Zero-point isotope shift between ¹⁹⁷Au¹⁶O and ¹⁹⁷Au¹⁸O

The ²Σ⁺ state of ¹⁹⁷Au¹⁶O, not rotating and with electron spin ignored, is modelled in cm⁻¹ on the whole line by

H = −5.0252 d²/dx² + V, V = 18820y² − 200y³ + 500y⁴ − 400y⁵, y = 1 − e⁻ˣ < 1.

Here x = 2.1(r − 1.872) for a bond length r in Å, and the reduced mass 14.794 u gives the kinetic coefficient K = 5.0252. V was fitted to B3LYP/def2-TZVPP energies from 1.67 to 2.26 Å (rms error 7 cm⁻¹ about its unrounded minimum) and made to keep a single well outside that range; the rounded numbers define H.

For ¹⁹⁷Au¹⁸O (reduced mass 16.492 u) V is the same and K = 4.5078. With E(K) the lowest eigenvalue, bound Δ = E(5.0252) − E(4.5078), and the rms spread of r in ¹⁹⁷Au¹⁶O. All claims are about this model, not about experiment.

Bounds, including derived ones and any figure marked "at least", are rounded outwards (lower ones down, upper ones up). Percentages of Δ come from the printed bounds, and ⟨V⟩ is the printed upper bound less the kinetic energy.

Sturm's theorem gives V ≥ 18720y², a Morse curve, so at each K used below

E(K) ≥ √(18720K) − K/4.

This is 305.454 for ¹⁹⁷Au¹⁶O and 289.365 for ¹⁹⁷Au¹⁸O. The state exp(−px − be⁻ˣ) has kinetic energy Kp/2. For ¹⁹⁷Au¹⁶O, p = 60.69 and b = 61.2 give 152.489694 and ⟨V⟩ ≈ 153.870229, so E ≤ 306.359923, with energy variance 0.3834. For ¹⁹⁷Au¹⁸O, p = 64.19 and b = 64.7 give 144.677841 and ⟨V⟩ ≈ 145.540736, so E ≤ 290.218577, with energy variance 0.2716. From V ≥ 18700y², the next levels are at least 908.3 and 860.8. Temple's inequality subtracts 0.3834/601.94 and 0.2716/570.58, leaving the lower bounds 306.359285 and 290.218100.

Subtracting gives 15.2 ≤ Δ ≤ 17.0 with the Morse bound. But H is linear in K, so E(K) is concave, and the slope Δ/0.5174 lies between those of chords reaching a distance h further out on either side, to fictitious masses. Errors in E are then multiplied by 0.5174/h, while curvature costs more as h grows. With h = 0.7, the Morse formula gives E(5.7252) ≥ 325.945 and E(3.8078) ≥ 266.034, so

(325.945 − 306.359923)/0.7 ≤ Δ/0.5174 ≤ (290.218577 − 266.034)/0.7, or 14.4 ≤ Δ ≤ 17.9.

The table repeats this with three grades of bound on E, each also calculated at the fictitious masses. The last multiplies the trial state by a sextic in y (5 ms per mass), which gives [306.3597205, 306.3597206] and [290.2184035, 290.2184036] for the two real ones.

Δ from | Morse | Temple | Temple, 7 functions
subtraction | [15.2, 17.0] | [16.1407, 16.1419] | [16.1413169, 16.1413171]
h = 2 | [14.1, 19.2] | [14.3, 19.1] | [14.3, 19.1]
h = 0.7 | [14.4, 17.9] | [15.1, 17.4] | [15.1, 17.4]
h = 0.2 | [13.1, 19.0] | [15.5, 16.8] | [15.5, 16.8]
h = 0.05 | [6, 26] | [15.66, 16.65] | [15.67, 16.65]
h = 0.009 | [−37, 66] | [15.67, 16.64] | [15.70, 16.61]

With the Morse bound, subtraction (11% of Δ) beats the best chords (22%, at h = 0.7). With Temple's, subtraction (0.0074% of Δ) beats the best chords (6.0%, at h = 0.009). With 7 functions, subtraction (1.2×10⁻⁶% of Δ) beats the best chords (5.6%, at h = 0.009). The table's best ends give 16.1413169 ≤ Δ ≤ 16.1413171 cm⁻¹. The harmonic rule √18820·(√5.0252 − √4.5078) = 16.26172 is too high by at least 0.12; less the Morse term 0.5174/4 it is 16.13237, too low by at least 0.0089.

The slope dE/dK is ⟨−d²/dx²⟩. Chords to K = 5.0252 ± 0.005, with 11 functions, put it between 30.3583 and 30.3737, so Heisenberg's inequality gives Var x ≥ 1/(4·30.3737). In the other direction, the sum rule Σₙ(Eₙ − E₀)|x₀ₙ|² = 5.0252 gives Var x ≤ 5.0252/(E₁ − E₀). From V ≥ 18700y², E₂ ≥ 1501, and Lehmann's method with 10 functions proves E₁ − E₀ ≥ 605.231. Dividing by the scale 2.1 Å⁻¹, the rms spread of r in ¹⁹⁷Au¹⁶O lies in [4.320, 4.340] pm. A grid solution has 4.330 pm, with 0.85% of the sum rule beyond n = 1 (both uncertified). The harmonic value 4.3043 pm is too low by at least 0.015 pm.

Gaps and ratios use the printed bounds unless stated. Intermediate decimals and uncertified values are each rounded from full precision.